Bottom of the lowest band, from local energies, in a body-centred orthorhombic lattice with space group I222

A particle in the infinite continuum has H = −∇² + V, where

V = −3 C₁ + 4 C₂ − 2 C₃
C₁ = cos x cos y
C₂ = cos y cos z
C₃ = sin x sin 2y sin z

The coordinates are the phases bᵢ·r of the conventional cell's reciprocal basis, so ∇² = ∂x² + 0.75∂y² + 1.25∂z², with energies in units of ħ²b₁²/2m. Reciprocal vectors G = (h, j, l) have integer entries with h + j + l even, and |G|² = h² + 0.75j² + 1.25l². Bound the least energy E₀, which is measured from V's mean.

Bounds are rounded outwards (lower ones down, upper ones up). Percentages come from the printed numbers.

Term by term V ≥ −(3×1 + 4×1 + 2×1) = −9, and subdividing the cell proves V ≥ v = −7.01. To improve on E₀ ≥ −7.01, write H = (∇ + ∇S)†·(∇ + ∇S) + ε, with S real and periodic. Here ε = V + ∇²S − |∇S|² is the local energy of exp(−S). The first term is nonnegative and annihilates exp(−S), so min ε ≤ E₀ ≤ max ε (Barta).

Build S from C₁, C₂ and C₃. Each symmetrized wave C below has −∇²C = tC, so its coefficient in ∇Cᵢ·∇Cⱼ is that in CᵢCⱼ times (tᵢ + tⱼ − t)/2.

wave | t | size at most
C₁ | 1.75 | 1
C₂ | 2 | 1
C₃ | 5.25 | 1
C₄ = cos x cos z | 2.25 | 1
C₅ = cos 2y | 3 | 1
C₆ = cos 2x | 4 | 1
C₇ = cos 2z | 5 | 1
C₈ = cos x cos 2y cos z | 5.25 | 1
C₉ = sin 2x sin y sin z | 6 | 1
C₁₀ = sin x sin y sin 2z | 6.75 | 1
C₁₁ = cos 2x cos 2y | 7 | 1
C₁₂ = cos 2y cos 2z | 8 | 1
C₁₃ = cos 2x cos 2z | 9 | 1
C₁₄ = sin 2x sin 3y sin z | 12 | 1
C₁₅ = cos 4y | 12 | 1
C₁₆ = sin x sin 3y sin 2z | 12.75 | 1
C₁₇ = cos 2x cos 4y | 16 | 1
C₁₈ = cos 4y cos 2z | 17 | 1
C₁₉ = cos 2x cos 4y cos 2z | 21 | 1

C₁² = 1/4 + (1/4) C₅ + (1/4) C₆ + (1/4) C₁₁, so |∇C₁|² = 7/16 + (1/16) C₅ − (1/16) C₆ − (7/16) C₁₁
C₁C₂ = (1/2) C₄ + (1/2) C₈, so ∇C₁·∇C₂ = (3/8) C₄ − (3/8) C₈
C₁C₃ = (1/4) C₉ + (1/4) C₁₄, so ∇C₁·∇C₃ = (1/8) C₉ − (5/8) C₁₄
C₂² = 1/4 + (1/4) C₅ + (1/4) C₇ + (1/4) C₁₂, so |∇C₂|² = 1/2 + (1/8) C₅ − (1/8) C₇ − (1/2) C₁₂
C₂C₃ = (1/4) C₁₀ + (1/4) C₁₆, so ∇C₂·∇C₃ = (1/16) C₁₀ − (11/16) C₁₆
C₃² = 1/8 − (1/8) C₆ − (1/8) C₇ + (1/8) C₁₃ − (1/8) C₁₅ + (1/8) C₁₇ + (1/8) C₁₈ − (1/8) C₁₉, so |∇C₃|² = 21/32 − (13/32) C₆ − (11/32) C₇ + (3/32) C₁₃ + (3/32) C₁₅ − (11/32) C₁₇ − (13/32) C₁₈ + (21/32) C₁₉

For S = s₁C₁ + s₂C₂ + s₃C₃, ε has mean −0.4375 s₁² − 0.5 s₂² − 0.65625 s₃², and its terms include C₁ times −3 − 1.75 s₁, C₂ times 4 − 2 s₂ and C₃ times −2 − 5.25 s₃.

The coefficients −12/7, 2 and −8/21 would make ∇²S cancel V. Tuned for a term-by-term estimate, S = −0.29 C₁ + 0.4 C₂ − 0.38 C₃ gives
ε = −0.21155625 − 2.4925 C₁ + 3.2 C₂ − 0.005 C₃ + 0.087 C₄ − 0.02525625 C₅ + 0.06391875 C₆ + 0.0696375 C₇ − 0.087 C₈ − 0.02755 C₉ + 0.019 C₁₀ + 0.03679375 C₁₁ + 0.08 C₁₂ − 0.0135375 C₁₃ + 0.13775 C₁₄ − 0.0135375 C₁₅ − 0.209 C₁₆ + 0.0496375 C₁₇ + 0.0586625 C₁₈ − 0.0947625 C₁₉.
The waves add up to at most 6.771 in size, so E₀ ≥ −6.99.

Tuned for the true minimum, S = −0.74 C₁ + 1.1 C₂ − 0.2 C₃ gives
ε = −0.870825 − 1.705 C₁ + 1.8 C₂ − 0.95 C₃ + 0.6105 C₄ − 0.185475 C₅ + 0.050475 C₆ + 0.165 C₇ − 0.6105 C₈ − 0.037 C₉ + 0.0275 C₁₀ + 0.239575 C₁₁ + 0.605 C₁₂ − 0.00375 C₁₃ + 0.185 C₁₄ − 0.00375 C₁₅ − 0.3025 C₁₆ + 0.01375 C₁₇ + 0.01625 C₁₈ − 0.02625 C₁₉.
Subdivision proves −3.76 ≤ ε ≤ 3.6 everywhere.

Since min ε is concave in S, it can be maximized numerically, and then proved by subdivision. The listed waves join S in order of their terms' sizes in the last ε above. The shortfall is measured from the upper end of −2.9919 ≤ E₀ ≤ −2.9918, which Ritz's method and a Schur complement give in 485 fully symmetric functions (the ground state is positive, so it has that symmetry).

waves in S | rounded coefficients of C₁, C₂, C₃ | E₀ ≥ | relative shortfall | time
C₁, C₂ and C₃ | −0.74, 1.1, −0.20 | −3.751 | 25% | 0.1 s
+ C₄, C₈ | −1.1, 1.1, −0.19 | −3.500 | 17% | 0.7 s
+ C₁₁, C₁₂, C₁₆ | −1.2, 1.2, −0.24 | −3.222 | 7.7% | 3.1 s
+ C₅, C₆, C₇, C₉, C₁₄ | −1.2, 1.3, −0.24 | −3.183 | 6.4% | 0.8 s
+ C₁₀, C₁₃, C₁₅, C₁₇, C₁₈, C₁₉ | −1.2, 1.3, −0.26 | −3.120 | 4.3% | 0.9 s
+ 19 more from the previous row's ε | −1.3, 1.4, −0.29 | −3.069 | 2.6% | 1.6 s

Add one wave to C₁, C₂ and C₃ and optimize again, for six of the 16 others. C₄ with a rounded coefficient of 0.11 gives E₀ ≥ −3.535 (removing 28% of the shortfall), C₅ with 0.047 gives −3.605 (19%), C₈ with −0.076 gives −3.510 (32%), C₁₁ with 0.068 gives −3.557 (26%) and C₁₂ with 0.071 gives −3.514 (31%). C₁₆ removes little or nothing.

Second-order perturbation theory gives −3²×(1/4)/1.75 − 4²×(1/4)/2 − 2²×(1/8)/5.25 ≈ −3.381, which is provably too low, by about 13% of |E₀|.